A particle in a polyiamond of 30 triangles

·· ·· ·· ▼A ▲B ▼C ·· ··
·· ·· ▼D ▲E ▼F ▲G ▼H ▲I
·· ▼J ▲K ▼L ▲M ▼N ▲O ▼P
·· ▲Q ▼R ▲S ▼T ▲U ▼V ▲W
▲X ▼Y ▲Z ▼a ▲b ▼c ▲d ··

These equilateral triangles of side 1 are joined along their common edges. Bound the lowest eigenvalue λ₁ of the continuum −∇² with hard walls. How much must be known about the higher levels?

Bounds are rounded outwards (lower ones down, upper ones up), and the tabulated levels μ are rounded down and Ritz values up. Gaps come from the printed bounds.

The area is 15√3/2, so Faber–Krahn gives λ₁ ≥ 1.398. Along the three lattice directions, chord lengths ℓ are at most (5, 4, 4) in L; (4, 4, 4) in M, N, O, T, U, V and c; (5, 4, 3) in E, F, K and R. Each chord costs at least π²/ℓ², |∇ψ|² is 2/3 of the three squared derivatives' sum, and no triangle, listed or not, has a smaller Σ1/ℓ² than the first, so λ₁ ≥ (2π²/3)(1/25 + 1/16 + 1/16) ≥ 1.085.

Crouzeix–Raviart functions are linear on each triangle and match only at edge midpoints. Their lowest level μ obeys μu = 16u − 4s, where s sums u over the other edges of an edge's two triangles. By Collatz–Wielandt, the largest s/u for any positive u on the 35 inner edges bounds μ from below:

edge | u | s | s/u ≤
AB | 16 | 16 + 41 = 57 | 3.563
BC | 16 | 16 + 41 = 57 | 3.563
BF | 41 | 16 + 16 + 57 + 59 = 148 | 3.610
DE | 35 | 57 + 70 = 127 | 3.629
EF | 57 | 41 + 35 + 70 + 59 = 205 | 3.597
EL | 70 | 35 + 57 + 71 + 91 = 254 | 3.629
FG | 59 | 41 + 57 + 41 + 73 = 212 | 3.594
GH | 41 | 59 + 73 + 16 = 148 | 3.610
GN | 73 | 59 + 41 + 92 + 73 = 265 | 3.631
HI | 16 | 41 + 16 = 57 | 3.563
IP | 16 | 16 + 41 = 57 | 3.563
JK | 37 | 71 + 60 = 131 | 3.541
KL | 71 | 70 + 37 + 60 + 91 = 258 | 3.634
KR | 60 | 37 + 71 + 41 + 68 = 217 | 3.617
LM | 91 | 70 + 71 + 92 + 97 = 330 | 3.627
MN | 92 | 73 + 91 + 97 + 73 = 334 | 3.631
MT | 97 | 91 + 92 + 85 + 84 = 352 | 3.629
NO | 73 | 73 + 92 + 41 + 59 = 265 | 3.631
OP | 41 | 16 + 73 + 59 = 148 | 3.610
OV | 59 | 73 + 41 + 65 + 35 = 214 | 3.628
QR | 41 | 60 + 19 + 68 = 147 | 3.586
QY | 19 | 41 + 10 + 17 = 68 | 3.579
RS | 68 | 60 + 41 + 85 + 60 = 246 | 3.618
ST | 85 | 97 + 68 + 60 + 84 = 309 | 3.636
Sa | 60 | 68 + 85 + 31 + 34 = 218 | 3.634
TU | 84 | 97 + 85 + 65 + 57 = 304 | 3.620
UV | 65 | 59 + 84 + 57 + 35 = 235 | 3.616
Uc | 57 | 84 + 65 + 32 + 25 = 206 | 3.615
VW | 35 | 59 + 65 = 124 | 3.543
XY | 10 | 19 + 17 = 36 | 3.600
YZ | 17 | 19 + 10 + 31 = 60 | 3.530
Za | 31 | 60 + 17 + 34 = 111 | 3.581
ab | 34 | 60 + 31 + 32 = 123 | 3.618
bc | 32 | 57 + 34 + 25 = 116 | 3.625
cd | 25 | 57 + 32 = 89 | 3.560

So μ ≥ 16 − 4×309/85 = 124/85, from ST. Liu's bound 1/λ₁ ≤ 1/μ + (0.1893h)² allows for what such functions miss on triangles of side h. With h = 1 it gives λ₁ ≥ 1.386. From above, take a continuous piecewise linear ψ with these values on the lattice with h = 1/2, where dots lie on the wall:

             ·   ·   ·   ·   ·
               ·   1   1   ·
         ·   ·   ·   3   ·   ·   ·
           ·   3   8   9   7   4   ·
     ·   ·   ·  10  14  14   9   4   ·
       ·   4  11  17  18  14   7   ·
         ·  10  17  20  17  10   ·
       ·   7  14  18  17  11   4   ·
     ·   4   9  13  14  10   ·   ·   ·
   ·   2   4   6   8   6   3   ·
 ·   ·   ·   ·   ·   ·   ·   ·   ·

With Σψ² = 4714 and Σψψ′ = 12425 over neighbouring pairs, λ₁ ≤ 32(14142 − 12425)/(14142 + 12425) ≤ 2.069. On finer meshes, the same two methods give:

h | edges | μ | lower | upper | gap/upper | time
1/2 | 160 | 1.737 | 1.710 | 2.058 | 17% | 10 ms
1/4 | 680 | 1.820 | 1.812 | 1.941 | 6.6% | 20 ms
1/8 | 2800 | 1.852 | 1.850 | 1.901 | 2.7% | 40 ms
1/16 | 11360 | 1.866 | 1.865 | 1.886 | 1.1% | 0.6 s (also bounding λ₂ to λ₅)

The finest mesh also proves λ₂ ≥ ρ = 3.92. For a normalized trial state u of energy Λ < ρ and a field σ with div σ = −Λu, let η² = ∫|σ − ∇u|². Lehmann–Goerisch gives 1/λ₁ ≤ 1/Λ + ρη²/(Λ²(ρ − Λ)).

degree | triangles | η² | lower | upper Λ | gap/upper | time
2 | 120 | 0.037 | 1.832 | 1.902 | 3.7% | 10 ms
4 | 120 | 0.0095 | 1.863 | 1.882 | 1.0% | 20 ms
2 | 240, graded | 0.00503 | 1.8702 | 1.87991 | 0.52% | 10 ms
4 | 360, graded | 4.45×10⁻⁵ | 1.875454 | 1.875540 | 0.0046% | 50 ms

Keep degree 4 without grading, whose lowest Ritz values are 1.882, 3.942, 5.391 and 6.901. With n states, ρ must bound level n + 1 and exceed the n-th of these.

n | source of ρ | ρ | λ₁ ≥ | gap/1.882
1 | two equal discs (Krahn–Szegő) | 2.79 | 1.852 | 1.6%
1 | h = 1/2 | 3.60 | 1.861 | 1.1%
1 | h = 1/4 | 3.82 | 1.862 | 1.1%
1 | h = 1/16 | 3.92 | 1.863 | 1.0%
2 | h = 1/16 | 5.32 | 1.866 | 0.85%
4 | h = 1/16 | 7.70 | 1.868 | 0.74%